Exact dimer ground states of a spin-½ chain with two dimers per cell

Each cell n ∈ ℤ has spins aₙ, bₙ, cₙ and dₙ of length ½ (ħ = 1), in that order. With Tₙ = aₙ + bₙ and Uₙ = cₙ + dₙ,

H = D + λV, D = Σₙ [0.5 Tₙ² + 0.5 Uₙ²], V = Σₙ [dₙ·Tₙ + 2 aₙ₊₁·Tₙ + aₙ₊₁·Uₙ].

Singlets on these dimers have energy 0. Bracket the range −λ₋ ≤ λ ≤ λ₊ in which no state is lower.

Bounds are rounded outwards (lower ones down, upper ones up), but values after ≈ are rounded to the nearest. Percentages come from the printed bounds.

If C is a spin, or a sum of spins, outside a dimer of total spin T, and has length at most ℓ, then −r T²/2 ≤ C·T ≤ ℓ T²/2, with r = 1 for ℓ = ½ and ℓ + 1 otherwise, the triplet being the worst case. H ≥ 0 as long as each dimer's term in D pays for its terms in λV.

For λ > 0, the terms of V, grouped by dimer, obey (dₙ + aₙ₊₁)·Tₙ + aₙ₊₁·Tₙ ≥ −(2 + 1) Tₙ²/2 and aₙ₊₁·Uₙ ≥ −Uₙ²/2, so λ₊ ≥ 1/3. H is also the sum of the translates of

0.5 T₁² + 0.5 U₁² + λ[d₁·T₁ + 2 a₂·T₁ + a₂·U₁],

which on a₁…a₂ first turns negative at |λ| = 0.4508 for total spin ½ and 1.0451 for 3/2 (and no sooner for any other), so λ₊ ≥ 0.45.

Any state with ⟨λV⟩ < 0 wins once |λ| > ⟨D⟩/|⟨V⟩|. Trial states that gained little or nothing are left out. As a product state that repeats every cell, couple b₁ with a₂ to a singlet, so that ⟨b₁·a₂⟩ = −3/4; likewise c₁ with d₁. Per cell this has ⟨D⟩ = 3/4 and ⟨V⟩ = −3/2, so λ₊ ≤ 1/2. Matrix-product states of bond dimension χ give λ₊ ≤ 0.8743/1.8373 ≤ 0.4759 (χ = 4), 0.8133/1.7597 ≤ 0.4622 (χ = 8) and 0.7972/1.7273 ≤ 0.4616 (χ = 16). Sharing each term among its copies in a cluster, equally or optimally, gives these lower bounds on λ₊:

best cluster tried of each length | equal shares | optimized | short of 0.4616 by | time
a₁…a₂ | 0.450 | 0.450 | 2.5% | 0.02 s
d₁…a₃ | 0.450 | 0.450 | 2.5% | 0.02 s
c₁…a₃ | 0.422 | 0.450 | 2.5% | 0.03 s
a₁…d₂ | 0.369 | 0.4553 | 1.4% | 0.04 s
a₁…a₃ | 0.450 | 0.4578 | 0.82% | 0.07 s
d₁…a₄ | 0.450 | 0.4578 | 0.82% | 0.1 s
c₁…a₄ | 0.435 | 0.4578 | 0.82% | 0.7 s
a₁…d₃ | 0.398 | 0.4588 | 0.61% | 3 s

So 0.4588 ≤ λ₊ ≤ 0.4616. The lower bound comes from the row a₁…d₃, and the upper from the state with χ = 16, by separate certificates that are not printed.

For λ < 0, the terms of −V, grouped by dimer, obey −(dₙ + aₙ₊₁)·Tₙ − aₙ₊₁·Tₙ ≥ −(1 + 1/2) Tₙ²/2 and −aₙ₊₁·Uₙ ≥ −(1/2) Uₙ²/2, so λ₋ ≥ 2/3. H is also the sum of the translates of

0.5 T₁² + 0.5 U₁² + λ[d₁·T₁ + 2 a₂·T₁ + a₂·U₁],

which on a₁…a₂ first turns negative at |λ| = 0.8108 for total spin 3/2 and 1.0000 for 5/2 (and no sooner for any other), so λ₋ ≥ 0.81.

As a product state that repeats every cell, couple b₁ + d₁ (spin 1) with c₁ to total spin ½, pointing up, so that, for example, ⟨b₁·c₁⟩ = −1/2, ⟨bᶻ₁⟩ = 1/3 and ⟨cᶻ₁⟩ = −1/6; point a₁ up. Per cell this has ⟨D⟩ = 7/6 and ⟨V⟩ = 4/3, so λ₋ ≤ 7/8 ≈ 0.8750. Matrix-product states give λ₋ ≤ 1.1349/1.3854 ≤ 0.8192 (χ = 4) and 1.1021/1.3503 ≤ 0.8162 (χ = 8). Clusters give these lower bounds on λ₋:

best cluster tried of each length | equal shares | optimized | short of 0.8162 by | time
a₁…a₂ | 0.8107 | 0.8107 | 0.67% | 0.02 s
d₁…a₃ | 0.8107 | 0.8107 | 0.67% | 0.02 s
c₁…a₃ | 0.764 | 0.8107 | 0.67% | 0.03 s
a₁…d₂ | 0.578 | 0.8150 | 0.15% | 0.05 s
a₁…a₃ | 0.8107 | 0.8151 | 0.13% | 0.05 s
d₁…a₄ | 0.8107 | 0.8151 | 0.13% | 0.1 s
c₁…a₄ | 0.783 | 0.8151 | 0.13% | 0.7 s
a₁…d₃ | 0.651 | 0.8155 | 0.086% | 3 s

So 0.8155 ≤ λ₋ ≤ 0.8162. The lower bound comes from the row a₁…d₃, and the upper from the state with χ = 8, by separate certificates that are not printed.